# Bounds from the two-particle reduced Hamiltonian: 9 electrons in 6 orbitals of Ni(CN)₄⁻

Ni(CN)₄⁻, tetrahedral at the metal. Bond lengths in Å: Ni–C4, Ni–C6, Ni–C8 1.84. We keep 9 electrons in 6 localized ROHF/6-31G orbitals of the doublet, and freeze the other 72. Filled in the mean field: 1 = d(Ni), 2 = σ(Ni–C4), 3 = σ(Ni–C6), 4 = σ(Ni–C8). Half filled: 5 = dxy(Ni). Empty: 6 = σ*(C4–Ni–C6). Only the repulsion integrals that round to at least 20 millihartree in size are kept, and the mean field of the others is included in h.

H = Σ h_pq E_pq + ½ Σ (pq|rs) (E_pq E_rs − δ_qr E_ps), where E_pq = a†_p↑ a_q↑ + a†_p↓ a_q↓. It is defined by these rounded integrals, in units of 10 millihartree, with h_pq = h_qp and (pq|rs) = (qp|rs) = (rs|pq). Any others are zero.
h11 = −521, h22 = −344, h33 = −342, h44 = −344, h55 = −480, h66 = −332, h23 = −12, h24 = 10, h25 = −36, h26 = 31, h34 = −5, h35 = 34, h36 = 31, h45 = 35, h46 = −30
(11|11) = 105, (11|22) = 41, (11|33) = 41, (11|44) = 41, (11|55) = 92, (11|66) = 57, (22|22) = 62, (22|33) = 25, (22|44) = 26, (22|55) = 40, (22|66) = 37, (33|33) = 62, (33|44) = 26, (33|55) = 40, (33|66) = 37, (44|44) = 62, (44|55) = 40, (44|66) = 32, (55|55) = 91, (55|66) = 53, (66|66) = 42
(15|15) = 3, (25|25) = 2, (26|26) = 6, (35|35) = 2, (36|36) = 6, (45|45) = 2, (56|56) = 2
(11|23) = 2, (11|24) = −4, (11|25) = 9, (11|26) = −10, (11|35) = −9, (11|36) = −10, (11|45) = −9, (11|46) = 8, (22|25) = −2, (22|26) = 8, (22|35) = −2, (22|36) = −3, (22|45) = −3, (22|46) = 2, (22|56) = −2, (33|25) = 2, (33|26) = −3, (33|35) = 2, (33|36) = 8, (33|45) = −2, (33|46) = 2, (33|56) = 2, (44|25) = 3, (44|26) = −3, (44|35) = −2, (44|36) = −3, (44|45) = 2, (44|46) = 2, (55|23) = 2, (55|24) = −4, (55|25) = 9, (55|26) = −8, (55|35) = −9, (55|36) = −8, (55|45) = −9, (55|46) = 7, (66|24) = −2, (66|25) = 3, (66|26) = −3, (66|35) = −3, (66|36) = −3, (66|45) = −4, (66|46) = 3
(25|26) = −3, (35|36) = 3

Proved bounds are rounded outwards, and the gaps between them come from the printed numbers. Means, estimates and other approximate numbers below are rounded one at a time, so a list of them can miss its exact total in the last digit, and one that shows as zero may just be small. The bounds and gains that are used to compare choices come from unrounded coefficients, so a proof with rounded ones can differ from them. Choices that are combined are tuned again together, so their gains do not simply add.

The aim is to bound the lowest energy E of 9 electrons from below, with a proof that diagonalizes only a two-particle matrix.

## A trial state

H is small enough to diagonalize numerically, so we use the ground state and its energy to choose a short trial state, allowing up to nine configurations and 36 determinants in all. For an upper bound, mix these configurations, where |2222↑0⟩ means a†_1↑ a†_1↓ a†_2↑ a†_2↓ a†_3↑ a†_3↓ a†_4↑ a†_4↓ a†_5↑ acting on the vacuum, and so on:
φ1 = |2222↑0⟩
φ2 = |222↑↑↓⟩ − |222↓↑↑⟩
φ3 = |2202↑2⟩
φ4 = |2022↑2⟩
φ5 = |22022↑⟩
φ6 = |20222↑⟩
The determinant |2222↑0⟩ has the energy −2·521 − 2·344 − 2·342 − 2·344 − 480 + 105 + 62 + 62 + 62 + 4·41 + 4·41 + 4·41 + 2·92 + 4·25 + 4·26 + 2·40 + 4·26 + 2·40 + 2·40 − 3 − 2 − 2 − 2 = −2076. By the Slater–Condon rules, the lower triangle of ⟨φi|H + 2076|φj⟩ is
φ1: 0
φ2: −6, 118
φ3: 6, 0, 150
φ4: 6, 0, 0, 154
φ5: −3, 0, 1, 0, 142
φ6: 3, 0, 0, −1, 0, 146
Take ψ = 50 φ1 + 3 φ2 − 2 φ3 − 2 φ4 + φ5 − φ6. Then ⟨ψ|H + 2076|ψ⟩ = −2242 and ⟨ψ|ψ⟩ = 2528, so E ≤ −2076 − 2242/2528 ≤ −2076.88.

## Putting every pair in the lowest pair state

Each of N particles belongs to N − 1 pairs, so H is the sum over all pairs of M/(N − 1), where M = h(1) + h(2) + (N − 1) v(1, 2) is Coleman's reduced Hamiltonian for two particles, and v is the repulsion. If M's lowest eigenvalue is m, then M − m is a sum of projectors on pair states, each of which contributes the square of an operator that removes a pair. There are N(N − 1)/2 pairs, so E ≥ N m/2.

Write s12 for the singlet pair state of orbitals 1 and 2, t12 for their triplets, and so on. The diagonal of M is 2 h_pp + (N − 1)(pp|pp) for s_pp, and h_pp + h_qq + (N − 1)((pp|qq) ± (pq|pq)) for s_pq and t_pq. All eigenvalues below include the off-diagonal elements too, and were bounded in exact arithmetic.

With N = 9 electrons, the diagonal is
s11 −202, s12 −537, s13 −535, s14 −537, s15 −241, s16 −397, s22 −192, s23 −486, s24 −480, s25 −488, s26 −332, s33 −188, s34 −478, s35 −486, s36 −330, s44 −192, s45 −488, s46 −420, s55 −232, s56 −372, s66 −328
t12 −537, t13 −535, t14 −537, t15 −289, t16 −397, t23 −486, t24 −480, t25 −520, t26 −428, t34 −478, t35 −518, t36 −426, t45 −520, t46 −420, t56 −404
Its lowest singlet and triplet eigenvalues are at least −563.25 and −563.26, so E ≥ −4.5·563.26 = −2534.67.

The same can be done with the 3 holes. The completely filled state has the energy −1836. Holes repel each other as electrons do, and their one-particle matrix is minus the Fock matrix of that state, h′_pq = −h_pq − Σ_r (2 (pq|rr) − (pr|rq)):
h′11 = −125, h′22 = −48, h′33 = −50, h′44 = −46, h′55 = −130, h′66 = −128, h′23 = 4, h′24 = 10, h′25 = −5, h′26 = 12, h′34 = 5, h′35 = 5, h′36 = 12, h′45 = 8, h′46 = −13

With N = 3 holes, the diagonal is
s11 −40, s12 −91, s13 −93, s14 −89, s15 −65, s16 −139, s22 28, s23 −48, s24 −42, s25 −94, s26 −90, s33 24, s34 −44, s35 −96, s36 −92, s44 32, s45 −92, s46 −110, s55 −78, s56 −148, s66 −172
t12 −91, t13 −93, t14 −89, t15 −77, t16 −139, t23 −48, t24 −42, t25 −102, t26 −114, t34 −44, t35 −104, t36 −116, t45 −100, t46 −110, t56 −156
Its lowest singlet and triplet eigenvalues are at least −176.34 and −156.61, so E ≥ −1836 − 1.5·176.34 = −2100.51.

Holes do better, so go on with holes. The bound is still about 23.6 below the upper bound.

## Limits on how the pairs can be distributed

From now on let s12 and t12 also stand for the mean numbers of hole pairs in those states, and n1 for the mean number of holes in orbital 1. Counting pairs gives 2 n1 = 2 s11 + Σ_q (s1q + t1q), over q ≠ 1. The bound lets all 3 pairs sit in one state, which fermions can't do. None of these quantities can be negative:
- 1.5 − Σ s, summed over all singlet states, which is half the excess of the total spin squared over its least value.
- 1 − n_p + s_pp, 2 − n_p − n_q + 2 s_pq and 6 − 3 n_p − 3 n_q + 2 t_pq, from squaring the operators that add a pair of holes (the D condition).
- n_p − 2 s_pp, n_p + s_pq − t_pq and 3 n_p − 3 s_pq − t_pq, from squaring the operators that flip a spin in p, or move a particle from p to q without or with a spin matrix (the G condition).
Subtracting any positive multiples of them from H only lowers it, and changes only the diagonal of M and a constant. Subtracting x s_pq or x t_pq lowers that element by 2x, and subtracting x n_p lowers each element by x for each of its particles in p.

Optimizing all 103 quantities together shows that they could raise the bound to about −2078.99 (computed, not proved), and we look for a short proof that comes close to that. We add a few quantities at a time, and stop when the rest would close little of the gap to the upper bound.

## Round 1

The bound so far would be reached by about these numbers of pairs, after sharing out any under 0.1 among the rest:
s66 = 3
They imply n ≈ (0.00, 0.00, 0.00, 0.00, 0.00, 3.00), against (0.00, 0.00, 0.00, 0.01, 1.00, 1.99) in ψ. That puts more than two holes in orbital 6. By itself a quantity can help only if it is negative for these numbers, and it can be used most heavily if it is nearly zero in ψ. Each table has a selection of the quantities not yet subtracted. Of those that are clearly negative, it has up to seven that are most negative compared with their effect on M, and any with Σ s. Of those that are clearly positive, it has the one that is smallest in ψ. The last column is what each quantity would add alone, with the best multiples (computed, not proved).

| quantity | for these numbers | in ψ | gain |
| --- | --- | --- | --- |
| 1.5 − Σ s | −1.50 | 0.00 | 14.8 |
| 1 − n5 + s55 | 1.00 | 0.00 | 0.0 |
| n6 − 2 s66 | −3.00 | 0.01 | 19.1 |
| 2 − n1 − n6 + 2 s16 | −1.00 | 0.01 | 8.2 |
| 6 − 3 n1 − 3 n6 + 2 t16 | −3.00 | 0.04 | 18.6 |
| 2 − n2 − n6 + 2 s26 | −1.00 | 0.01 | 10.8 |
| 6 − 3 n2 − 3 n6 + 2 t26 | −3.00 | 0.03 | 18.9 |
| 2 − n3 − n6 + 2 s36 | −1.00 | 0.01 | 10.6 |

Optimizing these together, and leaving out those that add little, leads us to subtract
7.1(n6 − 2 s66)

This leaves the constant 0 to pay, and the diagonal of M becomes
s11 −40, s12 −91, s13 −93, s14 −89, s15 −65, s16 −146.1, s22 28, s23 −48, s24 −42, s25 −94, s26 −97.1, s33 24, s34 −44, s35 −96, s36 −99.1, s44 32, s45 −92, s46 −117.1, s55 −78, s56 −155.1, s66 −157.8
t12 −91, t13 −93, t14 −89, t15 −77, t16 −146.1, t23 −48, t24 −42, t25 −102, t26 −121.1, t34 −44, t35 −104, t36 −123.1, t45 −100, t46 −117.1, t56 −163.1
Its lowest singlet and triplet eigenvalues are at least −163.54 and −163.65, so E ≥ −1836 − 1.5·163.65 = −2081.475.

## Round 2

The bound so far would be reached by about these numbers of pairs, after sharing out any under 0.1 among the rest:
s66 = 1.03, t56 = 1.97
They imply n ≈ (0.00, 0.00, 0.00, 0.00, 0.99, 2.02).

| quantity | for these numbers | in ψ | gain |
| --- | --- | --- | --- |
| 1.5 − Σ s | 0.47 | 0.00 | 0.0 |
| 6 − 3 n1 − 3 n6 + 2 t16 | −0.05 | 0.04 | 0.0 |
| 6 − 3 n2 − 3 n6 + 2 t26 | −0.05 | 0.03 | 0.0 |
| 6 − 3 n3 − 3 n6 + 2 t36 | −0.05 | 0.03 | 0.0 |
| 6 − 3 n4 − 3 n6 + 2 t46 | −0.05 | 0.02 | 0.1 |
| 2 − n5 − n6 + 2 s56 | −1.00 | 0.01 | 1.6 |
| n5 + s56 − t56 | −0.99 | 0.01 | 1.6 |

Optimizing these together with the ones subtracted earlier, and leaving out those that add little, leads us to subtract, in all,
14.3(1.5 − Σ s) + 9(n5 + s56 − t56)

This leaves the constant 21.45 to pay, and the diagonal of M becomes
s11 −11.4, s12 −62.4, s13 −64.4, s14 −60.4, s15 −45.4, s16 −110.4, s22 56.6, s23 −19.4, s24 −13.4, s25 −74.4, s26 −61.4, s33 52.6, s34 −15.4, s35 −76.4, s36 −63.4, s44 60.6, s45 −72.4, s46 −81.4, s55 −67.4, s56 −146.4, s66 −143.4
t12 −91, t13 −93, t14 −89, t15 −86, t16 −139, t23 −48, t24 −42, t25 −111, t26 −114, t34 −44, t35 −113, t36 −116, t45 −109, t46 −110, t56 −147
Its lowest singlet and triplet eigenvalues are at least −147.82 and −147.86, so E ≥ −1836 − 1.5·147.86 − 21.45 = −2079.24.

## Where the slack is

As we saw, all the quantities together give about −2078.99. They only change the diagonal of M. The full D, Q and G conditions, whose squares also mix different orbitals, would give about −2077.08 with the same limit on the spin (both computed, not proved).

The lower bound is at most 2.36 below the upper bound. Evaluating each nonnegative part in ψ shows where that slack lies.

| part | slack |
| --- | --- |
| 14.3(1.5 − Σ s) | 0.00 |
| 9(n5 + s56 − t56) | 0.06 |
| the pairs above the lowest eigenvalue of M | 2.29 |
| rounding of the total and of the rows above | 0.01 |

## Result

So −2079.24 ≤ E ≤ −2076.88 is proved for this Hamiltonian. The window is 2.36 wide (about 24 millihartree). Diagonalizing in floating point gives E ≈ −2077.04, which isn't part of the proof.

# The same method for two N–H σ bonds and one unpaired electron of CH₂=CHCH₂···H···NH₂ with H1 2.38 Å from C2 and 1.02 Å from N

The reacting complex CH₂=CHCH₂···H···NH₂, with H1 2.38 Å from C2 and 1.02 Å from N, in a straight line. Bond lengths in Å: N–H11 1.01. We keep 5 electrons in 5 delocalized ROHF/cc-pVDZ orbitals of the doublet, named by their main parts, and freeze the other 28. Filled in the mean field: 1 = σ(N–H11) + σ(H1–N), 2 = σ(N–H11) − σ(H1–N). Half filled: 3 = sp(C2). Empty: 4 = σ*(N–H11) − σ*(H1–N), 5 = σ*(N–H11) + σ*(H1–N). Only the repulsion integrals that round to at least 20 millihartree in size are kept, and the mean field of the others is included in h.

H = Σ h_pq E_pq + ½ Σ (pq|rs) (E_pq E_rs − δ_qr E_ps), where E_pq = a†_p↑ a_q↑ + a†_p↓ a_q↓. It is defined by these rounded integrals, in units of 10 millihartree, with h_pq = h_qp and (pq|rs) = (qp|rs) = (rs|pq). Any others are zero.
h11 = −287, h22 = −244, h33 = −117, h44 = −166, h55 = −161, h12 = 3, h13 = 6, h14 = −31, h23 = −6, h24 = −4, h25 = −18, h34 = 10, h35 = −12, h45 = 4
(11|11) = 70, (11|22) = 60, (11|33) = 19, (11|44) = 60, (11|55) = 57, (22|22) = 59, (22|33) = 19, (22|44) = 53, (22|55) = 56, (33|33) = 54, (33|44) = 19, (33|55) = 21, (44|44) = 56, (44|55) = 52, (55|55) = 59
(12|12) = 14, (14|14) = 12, (15|15) = 5, (24|24) = 7, (25|25) = 13, (45|45) = 10
(11|13) = −3, (11|14) = 13, (11|15) = −2, (11|23) = 2, (11|25) = 5, (11|34) = −3, (11|35) = 3, (22|13) = −2, (22|14) = 7, (22|23) = 2, (22|24) = 2, (22|25) = 7, (22|34) = −2, (22|35) = 3, (33|12) = −3, (33|15) = 2, (33|23) = −2, (33|24) = 2, (33|25) = −2, (33|34) = 3, (33|35) = −4, (33|45) = −4, (44|12) = 4, (44|13) = −2, (44|14) = 8, (44|15) = −3, (44|23) = 2, (44|25) = 3, (44|34) = −2, (44|35) = 2, (44|45) = 3, (55|12) = −4, (55|13) = −2, (55|14) = 7, (55|23) = 2, (55|24) = 4, (55|25) = 7, (55|34) = −2, (55|35) = 3, (55|45) = −3
(12|15) = −2, (12|24) = −5, (12|45) = 10, (14|24) = 2, (14|25) = 9, (15|24) = 5, (15|25) = −2, (15|45) = −4, (24|45) = −5, (25|45) = 2

The aim is to bound the lowest energy E of 5 electrons from below, with a proof that diagonalizes only a two-particle matrix.

## A trial state

H is small enough to diagonalize numerically, so we use the ground state and its energy to choose a short trial state, allowing up to nine configurations and 36 determinants in all. For an upper bound, mix these configurations, where |↑↓↑20⟩ means a†_1↑ a†_2↓ a†_3↑ a†_4↑ a†_4↓ acting on the vacuum, and so on:
φ1 = |22↑00⟩
φ2 = |↑↑↑↓↓⟩ + |↑↓↑↑↓⟩ − 2|↑↓↑↓↑⟩ − 2|↓↑↑↑↓⟩ + |↓↑↑↓↑⟩ + |↓↓↑↑↑⟩
φ3 = |20↑02⟩
φ4 = |02↑20⟩
φ5 = |20↑20⟩
φ6 = |02↑02⟩
φ7 = |2↑200⟩
φ8 = |↑↓↑20⟩ − |↓↑↑20⟩
φ9 = |↑↓↑02⟩ − |↓↑↑02⟩
The determinant |22↑00⟩ has the energy −2·287 − 2·244 − 117 + 70 + 59 + 4·60 + 2·19 + 2·19 − 2·14 = −762. By the Slater–Condon rules, the lower triangle of ⟨φi|H + 762|φj⟩ is
φ1: 0
φ2: −54, 2586
φ3: 13, 6, 176
φ4: 12, 6, 0, 214
φ5: 7, 60, 10, 14, 157
φ6: 5, 60, 14, 10, 0, 231
φ7: 2, 0, 0, 0, 0, 0, 54
φ8: −4, 18, 0, 12, 12, 0, 0, 390
φ9: 4, −18, −12, 0, 0, −12, 0, 20, 426
Take ψ = 100 φ1 + 2 φ2 − 7 φ3 − 5 φ4 − 4 φ5 − 2 φ6 − 3 φ7 + φ8 − φ9. Then ⟨ψ|H + 762|ψ⟩ = −33488 and ⟨ψ|ψ⟩ = 10155, so E ≤ −762 − 33488/10155 ≤ −765.29.

## Putting every pair in the lowest pair state

All eigenvalues below include the off-diagonal elements too, and were bounded in exact arithmetic.

With N = 5 electrons, the diagonal is
s11 −294, s12 −235, s13 −328, s14 −165, s15 −200, s22 −252, s23 −285, s24 −170, s25 −129, s33 −18, s34 −207, s35 −194, s44 −108, s45 −79, s55 −86
t12 −347, t13 −328, t14 −261, t15 −240, t23 −285, t24 −226, t25 −233, t34 −207, t35 −194, t45 −159
Its lowest singlet and triplet eigenvalues are at least −351.92 and −351.73, so E ≥ −2.5·351.92 = −879.8.

The same can be done with the 5 holes. The completely filled state has the energy −110. Holes repel each other as electrons do, and their one-particle matrix is minus the Fock matrix of that state, h′_pq = −h_pq − Σ_r (2 (pq|rr) − (pr|rq)):
h′11 = −144, h′22 = −157, h′33 = −93, h′44 = −229, h′55 = −242, h′12 = 3, h′13 = 9, h′14 = −27, h′15 = 4, h′23 = −6, h′24 = −8, h′25 = −15, h′34 = 3, h′35 = −3, h′45 = 4

With N = 5 holes, the diagonal is
s11 −8, s12 −5, s13 −161, s14 −85, s15 −138, s22 −78, s23 −174, s24 −146, s25 −123, s33 30, s34 −246, s35 −251, s44 −234, s45 −223, s55 −248
t12 −117, t13 −161, t14 −181, t15 −178, t23 −174, t24 −202, t25 −227, t34 −246, t35 −251, t45 −303
Its lowest singlet and triplet eigenvalues are at least −306.33 and −310.38, so E ≥ −110 − 2.5·310.38 = −885.95.

Electrons do better, so go on with electrons. The bound is still about 114.5 below the upper bound.

## Limits on how the pairs can be distributed

From now on let s12 and t12 also stand for the mean numbers of electron pairs in those states, and n1 for the mean number of electrons in orbital 1. Counting pairs gives 4 n1 = 2 s11 + Σ_q (s1q + t1q), over q ≠ 1. The bound lets all 10 pairs sit in one state, which fermions can't do. None of these quantities can be negative:
- 4 − Σ s, summed over all singlet states, which is half the excess of the total spin squared over its least value.
- 1 − n_p + s_pp, 2 − n_p − n_q + 2 s_pq and 6 − 3 n_p − 3 n_q + 2 t_pq, from squaring the operators that add a pair of electrons (the Q condition).
- n_p − 2 s_pp, n_p + s_pq − t_pq and 3 n_p − 3 s_pq − t_pq, from squaring the operators that flip a spin in p, or move a particle from p to q without or with a spin matrix (the G condition).
Subtracting x s_pq or x t_pq lowers that element by 4x, and subtracting x n_p lowers each element by x for each of its particles in p.

Optimizing all 71 quantities together shows that they could raise the bound to about −829.51 (computed, not proved), and we look for a short proof that comes close to that.

## Round 1

The bound so far would be reached by about these numbers of pairs, after sharing out any under 0.1 among the rest:
s11 = 5.49, s13 = 1.43, s14 = 0.51, s22 = 2.41, s25 = 0.16
They imply n ≈ (3.23, 1.25, 0.36, 0.13, 0.04), against (1.99, 1.98, 1.00, 0.01, 0.02) in ψ. That puts more than two electrons in orbital 1. The last column is what each quantity would add alone, with the best multiples (computed, not proved).

| quantity | for these numbers | in ψ | gain |
| --- | --- | --- | --- |
| 4 − Σ s | −6.00 | 0.00 | 0.3 |
| n1 − 2 s11 | −7.75 | 0.01 | 0.4 |
| n2 − 2 s22 | −3.58 | 0.01 | 0.3 |
| 1 − n3 + s33 | 0.64 | 0.00 | 0.0 |
| 6 − 3 n1 − 3 n2 + 2 t12 | −7.43 | 0.00 | 0.2 |
| 6 − 3 n1 − 3 n3 + 2 t13 | −4.76 | 0.02 | 2.1 |
| 6 − 3 n1 − 3 n4 + 2 t14 | −4.07 | 0.01 | 19.2 |
| 6 − 3 n1 − 3 n5 + 2 t15 | −3.81 | 0.02 | 15.5 |

Optimizing these together, and leaving out those that add little, leads us to subtract
12.1(6 − 3 n1 − 3 n4 + 2 t14) + 4(6 − 3 n1 − 3 n5 + 2 t15)

This leaves the constant 96.6 to pay, and the diagonal of M becomes
s11 −197.4, s12 −186.7, s13 −279.7, s14 −80.4, s15 −139.7, s22 −252, s23 −285, s24 −133.7, s25 −117, s33 −18, s34 −170.7, s35 −182, s44 −35.4, s45 −30.7, s55 −62
t12 −298.7, t13 −279.7, t14 −273.2, t15 −211.7, t23 −285, t24 −189.7, t25 −221, t34 −170.7, t35 −182, t45 −110.7
Its lowest singlet and triplet eigenvalues are at least −304.79 and −304.77, so E ≥ −2.5·304.79 − 96.6 = −858.575.

## Round 2

The bound so far would be reached by about these numbers of pairs, after sharing out any under 0.1 among the rest:
s11 = 0.71, s13 = 0.31, s14 = 0.11, s22 = 1.82, s23 = 0.35, t12 = 5.85, t13 = 0.24, t14 = 0.12, t23 = 0.39, t24 = 0.1
They imply n ≈ (2.01, 2.58, 0.32, 0.08, 0.00).

| quantity | for these numbers | in ψ | gain |
| --- | --- | --- | --- |
| 4 − Σ s | 0.70 | 0.00 | 0.0 |
| n2 − 2 s22 | −1.06 | 0.01 | 0.1 |
| 2 − n1 − n2 + 2 s12 | −2.60 | 0.01 | 25.4 |
| n1 + s12 − t12 | −3.84 | 0.02 | 1.9 |
| n2 + s12 − t12 | −3.27 | 0.01 | 1.4 |
| 6 − 3 n2 − 3 n3 + 2 t23 | −1.94 | 0.03 | 0.6 |
| 6 − 3 n2 − 3 n4 + 2 t24 | −1.80 | 0.04 | 2.5 |
| 6 − 3 n2 − 3 n5 + 2 t25 | −1.75 | 0.02 | 2.6 |

Optimizing these together with the ones subtracted earlier, and leaving out those that add little, leads us to subtract, in all,
12.9(2 − n1 − n2 + 2 s12) + 11.9(6 − 3 n1 − 3 n4 + 2 t14) + 0.5(6 − 3 n2 − 3 n3 + 2 t23)

This leaves the constant 100.2 to pay, and the diagonal of M becomes
s11 −196.8, s12 −275.2, s13 −277.9, s14 −80.7, s15 −151.4, s22 −223.2, s23 −269.1, s24 −119.9, s25 −114.6, s33 −15, s34 −169.8, s35 −192.5, s44 −36.6, s45 −43.3, s55 −86
t12 −284, t13 −277.9, t14 −271.9, t15 −191.4, t23 −273.1, t24 −175.9, t25 −218.6, t34 −169.8, t35 −192.5, t45 −123.3
Its lowest singlet and triplet eigenvalues are at least −292.65 and −292.66, so E ≥ −2.5·292.66 − 100.2 = −831.85.

## Where the slack is

As we saw, all the quantities together give about −829.51. They only change the diagonal of M. The full D, Q and G conditions, whose squares also mix different orbitals, would give about −765.64 with the same limit on the spin (both computed, not proved).

The lower bound is at most 66.56 below the upper bound.

| part | slack |
| --- | --- |
| 12.9(2 − n1 − n2 + 2 s12) | 0.10 |
| 11.9(6 − 3 n1 − 3 n4 + 2 t14) | 0.06 |
| 0.5(6 − 3 n2 − 3 n3 + 2 t23) | 0.01 |
| the pairs above the lowest eigenvalue of M | 66.37 |
| rounding of the total and of the rows above | 0.02 |

## Result

So −831.85 ≤ E ≤ −765.29 is proved for this Hamiltonian. The window is 66.56 wide (about 666 millihartree). Diagonalizing in floating point gives E ≈ −765.48, which isn't part of the proof.